Bosons with three-body repulsion on the ruby lattice at filling 1

Each site of the infinite ruby lattice (the 3.4.6.4 tiling) holds any number of bosons, n = b†b. A site has 2 hexagon bonds and 2 triangle bonds.
H = −Σ_hexagon K_ij − Σ_triangle K_ij + Σ u_i, with K_ij = b_i†b_j + h.c. and u = 10n(n − 1)(n − 2).
Bound e, the lowest energy per site at mean density ⟨n⟩ = 1.

Bounds and percentage ranges are rounded outwards (lower ends down, upper ends up). Gaps and other percentages come from the printed numbers.

Anderson's bound writes H as a sum of overlapping cluster Hamiltonians h, each at least its lowest level. A chemical potential handles the density: replacing u by v = u + n shifts e by 1. Each h conserves N = Σ n, so small N can be diagonalized (levels at or near the minimum are rounded down, to certified floors). For the tail of large N, h is bounded by a sum of one-site floors, since ±K_ij ≤ n_i + n_j.
A hexagon bond has h = −K₁₂ + ¼(v₁ + v₂). On |1, 1⟩, |2, 0⟩ (symmetrized) it is [1/2, −2; −2, 1/2]. For N = 0…4 the lowest levels are 0, −0.75, −1.5001, −1.425, 0.236. For whole n the floor is 2.5n³ − 7.5n² + 4.25n ≥ 10n − 21.5 on each end, so h ≥ 10N − 43, which is at least 7 from N = 5 on.
A triangle bond has the same h as a hexagon bond.
So e ≥ −1 − 1.5001 − 1.5001 ≥ −4.001.

For the star of bonds around a site, let h be 0.52u + 0.84n at the centre, plus the mean of 0.24u + 0.43n − K over its 2 hexagon neighbours, plus the mean of 0.24u + 0.43n − K over its 2 triangle neighbours. For N = 0…10 the lowest levels are 0, −0.52, −1.04, −1.39, −1.594, −1.6654, −1.595, −1.346, −0.825, 0.227, 2.309. For whole n the floor is 5.2n³ − 15.6n² + 9.24n ≥ 5n − 12.32 on the centre, 1.2n³ − 3.6n² + 2.115n ≥ 5n − 10.57 on each of 2 tips and 1.2n³ − 3.6n² + 2.115n ≥ 5n − 10.57 on each of 2 tips, so h ≥ 5N − 54.6, which is at least 0.4 from N = 11 on. The stars add up to H with u replaced by u + 1.7n, so e ≥ −1.7 − 1.6654 ≥ −3.366.

Trial states bound e from above. The best Gutzwiller product of one-site states that was found has probabilities P(0), P(1), … ≈ 0.258, 0.487, 0.253, 0.002, <0.001, … with |⟨b⟩| = 0.89. From its unrounded amplitudes, on-site energy 0.12312 and hopping −3.1721 give e ≤ −3.048. Products of clusters of 2 sites, holding 1/6 of the hexagon bonds and 1/3 of the triangle bonds, give −3.071. Those of 3 sites, holding all the triangle bonds, give −3.103.

In the table, a cluster's bonds first have equal weights within a class, each with its share of its ends. Then each u, n and bond gets its own weight. The chemical potential is optimized for every entry. Sectors up to the listed N (lower for a row's smaller clusters) are certified one by one, on symmetric states, which hold the lowest level by Perron–Frobenius. A star's rim is the bonds among its tips. Gaps from the reweighted bounds to −3.103 are relative to T = 3.22, the size of the hopping energy in the cluster product.
clusters | sites | N ≤ | states in the largest sector | e ≥ (equal) | e ≥ (reweighted) | gap | seconds
bonds | 2, 2 | 24 | 13 | −4.001 | −4.001 | 28% | 0.1
triangles + hexagon bonds | 3, 2 | 8 | 10 | −3.799 | −3.780 | 21% | 0.06
4-rings | 4 | 10 | 76 | −3.482 | −3.482 | 12% | 0.04
stars | 5 | 13 | 756 | −3.366 | −3.366 | 8.2% | 0.3
stars with their rims | 5 | 13 | 756 | −3.386 | −3.365 | 8.1% | 0.4

Once averaged over the lattice's symmetries, a state has the same ⟨n⟩, ⟨u⟩ and ⟨K⟩ throughout each class, and reweighting exploits that. The optimum of the equally weighted stars with their rims has these uncertified averages:
part | averages | its best share of the class's u or K
α: 1 site of degree 4 | ⟨n⟩ = 1.00, ⟨u⟩ = 0.104 | 0.52
β: 2 sites of degree 1 | ⟨n⟩ = 1.00, ⟨u⟩ = 0.078 | 0.23
γ: 2 sites of degree 2 | ⟨n⟩ = 1.00, ⟨u⟩ = 0.088 | 0.25
2 hexagon bonds α–β | ⟨K⟩ = 1.76 | 1.00
2 triangle bonds α–γ | ⟨K⟩ = 1.67 | 0.96
1 triangle bond γ–γ | ⟨K⟩ = 1.81 | 0.04
After reweighting, ⟨u⟩ = 0.097 on sites, ⟨K⟩ = 1.73 on hexagon bonds and ⟨K⟩ = 1.73 on triangle bonds. Leaving the weights of n, of u or of the bonds unoptimized gives −3.370, −3.369 or −3.386. With all weights free, also making equivalent sites agree on every P(n) up to n = 4 gives −3.362. At the reweighted optimum (−3.365) the 5-site cluster has N = 5, and P(n) ≈ 0.254, 0.493, 0.251, 0.002, <0.001, … on a site of degree 4, against 0.255, 0.491, 0.252, 0.002, <0.001, … in the cluster product. Thus −3.362 ≤ e ≤ −3.103, and the Gutzwiller bound is too high by 1.7% to 9.8% of T.

With the hopping scaled by s, using reweighted stars with their rims:
s | e ≥ | Gutzwiller e ≤ | its largest |⟨b⟩|
1/4 | −0.821 | −0.737 | 0.86
1/2 | −1.657 | −1.492 | 0.87
3/4 | −2.505 | −2.263 | 0.88
5/4 | −4.236 | −3.848 | 0.90
3/2 | −5.116 | −4.661 | 0.90
2 | −6.899 | −6.320 | 0.92
As e is concave in s, the true hopping energy at s = 1 is at least (−6.899 + 3.103)/1 = −3.796 and at most (−3.103 + 0.821)/0.75 < −3.042.